Ground-state bootstrap of a tetrahedron of quartic oscillators

On the whole of ℝ⁴, with ħ = 1, H = 0.5p_x² + 0.5p_y² + 0.5p_z² + 0.125p_w² + V and
  V = (x² + y² + z² + w²) + (x⁴ + y⁴ + z⁴ + w⁴) + 0.25[(x² − w²)² + (x² − y²)² + (y² − z²)²] + 0.5(xz + yw + zw).
Bound the ground energy E₀ on both sides.

Bounds, including derived ones, are rounded outwards (lower ones down, upper ones up). Widths and growth factors come from the printed numbers, and keep two significant digits.

Expanded, V = 1.5x⁴ − 0.5x²y² − 0.5x²w² + 1.5y⁴ − 0.5y²z² + 1.25z⁴ + 1.25w⁴ + x² + 0.5xz + y² + 0.5yw + z² + 0.5zw + w². The ground state is invariant under (x, y, z, w) → (−x, −y, −z, −w). The partial derivatives of V are
  V_x = 6x³ − xy² − xw² + 2x + 0.5z
  V_y = −x²y + 6y³ − yz² + 2y + 0.5w
  V_z = −y²z + 5z³ + 0.5x + 2z + 0.5w
  V_w = −x²w + 5w³ + 0.5y + 0.5z + 2w
Stationarity, ⟨[H, O]⟩ = 0, gives
  O = xp_x: ⟨p_x²⟩ = 6⟨x⁴⟩ − ⟨x²y²⟩ − ⟨x²w²⟩ + 2⟨x²⟩ + 0.5⟨xz⟩
  O = yp_y: ⟨p_y²⟩ = −⟨x²y²⟩ + 6⟨y⁴⟩ − ⟨y²z²⟩ + 2⟨y²⟩ + 0.5⟨yw⟩
  O = zp_z: ⟨p_z²⟩ = −⟨y²z²⟩ + 5⟨z⁴⟩ + 0.5⟨xz⟩ + 2⟨z²⟩ + 0.5⟨zw⟩
  O = wp_w: ⟨p_w²⟩ = −4⟨x²w²⟩ + 20⟨w⁴⟩ + 2⟨yw⟩ + 2⟨zw⟩ + 8⟨w²⟩
  O = xp_y − yp_x: −7⟨x³y⟩ + 7⟨xy³⟩ − ⟨xyz²⟩ + ⟨xyw²⟩ + 0.5⟨xw⟩ − 0.5⟨yz⟩ = 0
  O = xp_z − zp_x: −6⟨x³z⟩ + 5⟨xz³⟩ + ⟨xzw²⟩ + 0.5⟨x²⟩ + 0.5⟨xw⟩ − 0.5⟨z²⟩ = 0
So E₀ = ⟨ε⟩, with ε = 4.5x⁴ − 1.5x²y² − 1.5x²w² + 4.5y⁴ − 1.5y²z² + 3.75z⁴ + 3.75w⁴ + 2x² + xz + 2y² + yw + 2z² + zw + 2w².

Every state has ⟨O†O⟩ ≥ 0, and the ground state also has ⟨O†[H, O]⟩ ≥ 0, as O cannot lower its energy. For O = ∂_x + W, with a polynomial W, these are ⟨P⟩ ≥ 0 and ⟨N⟩ ≥ 0, where
  P = xV_x + W² − W_x, N = ½V_xx − 2WV_x + 0.5W_x² + 0.5W_y² + 0.5W_z² + 0.125W_w², and likewise in the other variables, with their own ⟨p²⟩ from above as the first term of P.

From below:
  O = ∂_x + 1.8x + 0.1z: P₁ = 6x⁴ − x²y² − x²w² + 5.24x² + 0.86xz + 0.01z² − 1.8
  O = ∂_y + 1.8y + 0.2w: P₂ = −x²y² + 6y⁴ − y²z² + 5.24y² + 1.22yw + 0.04w² − 1.8
  O = ∂_z + 0.1x + 1.8z + 0.2w: P₃ = −y²z² + 5z⁴ + 0.01x² + 0.86xz + 0.04xw + 5.24z² + 1.22zw + 0.04w² − 1.8
  O = ∂_w + 0.2y + 0.2z + 3.1w: P₄ = −4x²w² + 20w⁴ + 0.04y² + 0.08yz + 3.24yw + 0.04z² + 3.24zw + 17.61w² − 3.1
  ε − 0.5P₁ − 0.5P₂ − 0.5P₃ − 0.125P₄ = 1.5x⁴ − 0.5x²y² − 0.5x²w² + 1.5y⁴ − 0.5y²z² + 1.25z⁴ + 1.25w⁴ − 0.625x² + 0.14xz − 0.02xw − 0.625y² − 0.01yz − 0.015yw − 0.63z² − 0.015zw − 0.24125w² + 3.0875
This is 2.72 plus a sum of squares, whose exact Gram matrix has size 10.
Hence E₀ ≥ 2.72.

From above:
  O = ∂_x + 2.92x + 0.002y − 0.042z + 0.003w: N₅ = −35.04x⁴ − 0.024x³y + 0.504x³z − 0.036x³w + 5.84x²y² + 5.84x²w² + 0.004xy³ − 0.084xy²z + 0.006xy²w + 0.004xyw² − 0.084xzw² + 0.006xw³ − 2.68x² − 0.008xy − 2.752xz − 0.012xw − 0.5y² − 0.002yz + 0.042z² − 0.003zw − 0.5w² + 5.264085125
  O = ∂_y + 0.002x + 2.91y − 0.022z + 0.115w: N₆ = 0.004x³y + 5.82x²y² − 0.044x²yz + 0.23x²yw − 0.024xy³ + 0.004xyz² − 34.92y⁴ + 0.264y³z − 1.38y³w + 5.82y²z² − 0.044yz³ + 0.23yz²w − 0.5x² − 0.008xy − 0.002xw − 2.64y² + 0.088yz − 3.37yw − 0.5z² + 0.022zw − 0.115w² + 5.235947125
  O = ∂_z − 0.042x − 0.022y + 2.75z + 0.109w: N₇ = −0.084xy²z + 0.42xz³ − 0.044y³z + 5.5y²z² + 0.218y²zw + 0.22yz³ − 27.5z⁴ − 1.09z³w + 0.042x² + 0.022xy − 2.582xz − 0.067xw − 0.5y² + 0.088yz + 0.022yw − 3.5z² − 3.186zw − 0.109w² + 4.783859125
  O = ∂_w + 0.003x + 0.115y + 0.109z + 4.4w: N₈ = 0.006x³w + 0.23x²yw + 0.218x²zw + 8.8x²w² − 0.03xw³ − 1.15yw³ − 1.09zw³ − 44w⁴ − 0.5x² − 0.003xy − 0.003xz − 0.012xw − 0.115y² − 0.224yz − 4.86yw − 0.109z² − 4.836zw − 10.1w² + 3.4325575
  −ε − 0.2N₅ − 0.2N₆ − 0.21N₇ − 0.14N₈ = 2.508x⁴ + 0.004x³y − 0.1008x³z + 0.00636x³w − 0.832x²y² + 0.0088x²yz − 0.0782x²yw − 0.03052x²zw − 0.9x²w² + 0.004xy³ + 0.03444xy²z − 0.0012xy²w − 0.0008xyz² − 0.0008xyw² − 0.0882xz³ + 0.0168xzw² + 0.003xw³ + 2.484y⁴ − 0.04356y³z + 0.276y³w − 0.819y²z² − 0.04578y²zw − 0.0374yz³ − 0.046yz²w + 0.161yw³ + 2.025z⁴ + 0.2289z³w + 0.1526zw³ + 2.41w⁴ − 1.30282x² − 0.001xy + 0.09304xz + 0.01855xw − 1.2509y² − 0.00432yz + 0.34978yw − 1.15814z² + 0.3423zw − 0.44011w² − 3.58517491625
This is −4.6 plus a sum of squares, whose exact Gram matrix has size 11.
Hence E₀ ≤ 4.6.

Give weight 1 to x, y, z and w and weight 2 to each momentum. Both conditions, for all O up to a total weight, and stationarity, for products of two such O, form a semidefinite program in the moments. Its least and greatest ⟨H⟩ bound E₀, and its duals are checked exactly. The width between the bounds is relative to the zero-point energy, E₀ − min V ≈ 3.32.

constraints | free moments | lower | upper | width | seconds
⟨V⟩ with position moments only | 45 | −0.0001 | none | — | 0.05
weight 2, without ⟨O†[H, O]⟩ ≥ 0 | 39 | 2.78 | none | — | 0.08
weight 2 (19 operators) | 39 | 2.78 | 4.30 | 0.46 | 0.1
weight 3 (55 operators) | 143 | 3.3119 | 3.361 | 0.015 | 4

Trial states give E₀ ≤ 3.324 (Hartree product) and E₀ ≤ 3.3156 (15 oscillator states a variable).

With constraints left out at weight 3, each bound's distance from the opposite end of the best interval, [3.3119, 3.3156], grows by the factor in brackets:

restriction | lower | upper
momenta appear in no product | 3.304 (×3.1) | 4.25 (×19)
no O above weight 2 mixes three variables | 3.3119 (×1.0) | 3.361 (×1.0)
⟨O†O⟩ only without momenta | 1.68 (×440) | 4.28 (×20)
no O of weight 3 acts on y | 3.12 (×53) | 3.63 (×6.5)
no O of weight 3 acts on w | 3.253 (×17) | 3.44 (×2.6)

The same constraints bound other means. The further columns are uncertified.

mean of | certified at weight 3 | a loose optimum at weight 2, without ⟨O†[H, O]⟩ ≥ 0 | Hartree product state
x² | [0.2139, 0.2217] | 0.2806 | 0.22
y² | [0.2152, 0.2235] | 0.28 | 0.22
z² | [0.2225, 0.2297] | 0.29 | 0.23
w² | [0.1307, 0.1341] | 0.16 | 0.13
xy | [−0.0032, 0.0030] | −0.00034 | 0 within 10⁻⁴
zw | [−0.0117, −0.0076] | −0.018 | 0 within 10⁻⁴
yw | [−0.0116, −0.0071] | −0.018 | 0 within 10⁻⁴
x⁴ | [0.1326, 0.1387] | 0.07871 | 0.13
p_x² | [1.153, 1.177] | 0.90 | 1.16

The loose optimum has ⟨x⁴⟩/⟨x²⟩² = 1.00, as if |x| took a single value, while the true ratio is in [2.69, 3.04]. The variance of y is at least 0.215, so the dipole sum rule makes its polarizability at least 4 × 0.215² ≥ 0.184. The harmonic approximation min V + ½Σω, with min V ≈ 0 and ω ≈ 0.65, 1.24, 1.43, 1.59, gives 2.455, which is provably too low.